Bound states of a waveguide link with two leads

· · ← A · · · ·
· · · B · · · ·
· · · C D · · ·
· E F G H · · ·
I J · K L M N O
↓ · · · · · · ·

The lettered columns are 3, 1, 2, 2, 1, 2, 2 and 3 wide, and the rows, from the top, 3, 3, 1, 2 and 2 high. Each arrow continues its row or column to infinity. With hard walls, bound the eigenvalues λₙ of −∇² below the continuum.

Bounds are rounded outwards (lower ones down, upper ones up).

The leads are 3 wide, so the continuum's edge is π²/9 = 1.096623. Cutting off the leads and separating these pieces, with Neumann conditions on all sides that aren't entirely wall, can only lower any level that lies below the edge:

piece | size | hard on | levels/π²
A | 2×3 | right, top | (1/4)² + (1/6)² = 13/144; too high: (1/4)² + (1/2)² = 5/16
B | 2×3 | left, right | too high: (1/2)² + 0 = 1/4
CD | 3×1 | left, right | too high: (1/3)² + 0 = 1/9
E | 1×2 | left, top | too high: (1/2)² + (1/4)² = 5/16
F | 2×2 | bottom, top | too high: 0 + (1/2)² = 1/4
GHKL | 3×4 | bottom | 0 + (1/8)² = 1/64; too high: (1/3)² + (1/8)² = 73/576
I | 3×2 | left, top | (1/6)² + (1/4)² = 13/144; too high: (1/2)² + (1/4)² = 5/16
J | 1×2 | right, bottom | too high: (1/2)² + (1/4)² = 5/16
MNO | 7×2 | right, bottom, top | too high: (1/14)² + (1/2)² = 25/98

With three values below 1/9, at most three levels lie there. Hard walls around CDGHKL give 34/225, too high to show binding.

Hersch's method gives each shared border its own number p, and adds p∫ψ² over that border to the energy on one side and −p∫ψ² on the other, which changes nothing in total. Each rectangle then separates into intervals with these Robin coefficients at their ends (∞ at walls, 0 at leads), and the lettered part's energy is at least the lowest rectangle's level. The table gives each interval's two coefficients and its ground state, with rounded constants and coordinates measured within the rectangle, and adds up the exact levels, each rounded down.

cell | x ends: ground state | y ends: ground state | level ≥
A | (0, ∞): cos(πx/4) | (0.38, ∞): sin(0.691(3−y)) | 0.616 + 0.477 = 1.093
B | (∞, ∞): sin(πx/2) | (−1.16, −0.38): cosh(1.16(3−y) − 0.34) | 2.467 − 1.356 = 1.111
C | (∞, 1.19): sin(1.18x) | (−0.69, 1.16): sinh(0.535(1−y) + 0.50) | 1.392 − 0.287 = 1.105
D | (−1.19, ∞): sinh(0.769(1−x)) | (−0.36, ∞): sin(1.30(1−y)) | −0.593 + 1.692 = 1.099
E | (∞, −1.04): sinh(0.348x) | (0.82, ∞): sin(1.10(2−y)) | −0.121 + 1.220 = 1.099
F | (1.04, −1.17): cosh(1.17x + 1.4) | (∞, ∞): sin(πy/2) | −1.372 + 2.467 = 1.095
G | (1.17, 0.6): cos(0.805x − 0.97) | (0.39, 0.69): cos(0.666y − 0.53) | 0.647 + 0.443 = 1.090
H | (−0.6, ∞): sin(1.05(1−x)) | (−0.21, 0.36): sinh(0.0234(2−y) + 0.065) | 1.108 − 0.001 = 1.107
I | (∞, 0.38): sin(0.691x) | (0, ∞): cos(πy/4) | 0.477 + 0.616 = 1.093
J | (−0.38, ∞): sin(1.28(1−x)) | (∞, −0.82): sinh(0.739y) | 1.645 − 0.546 = 1.099
K | (∞, 0.37): sin(0.968x) | (∞, −0.39): sin(0.397y) | 0.936 + 0.157 = 1.093
L | (−0.37, 1.17): sin(0.537(1−x) + 0.43) | (∞, 0.21): sin(0.900y) | 0.288 + 0.810 = 1.098
M | (−1.17, 1.17): exp(−1.17x) | (∞, ∞): sin(πy/2) | −1.369 + 2.467 = 1.098
N | (−1.17, 1.17): exp(−1.17x) | (∞, ∞): sin(πy/2) | −1.369 + 2.467 = 1.098
O | (−1.17, ∞): sinh(1.17(3−x)) | (∞, ∞): sin(πy/2) | −1.364 + 2.467 = 1.103

The lowest is 1.090, which is below the edge and decides nothing.

Cut each lead off. A hard wall at the cut raises the levels. A Robin wall with the coefficient κ = √(t − ε), where t is that lead's threshold, can only lower any level that lies below the energy ε. With ε at the edge, finite elements (Lehmann–Goerisch from below, Ritz from above) bracket the count:

lead kept, in widths | Robin levels ≥ | hard levels ≤ | count | time
0 | 1.190 | 1.191 | 0 | 0.6 s
1/2 | 1.190 | 1.191 | 0 | 0.5 s
3/2 | 1.141 | 1.191 | 0 | 0.4 s

So no level lies below the edge.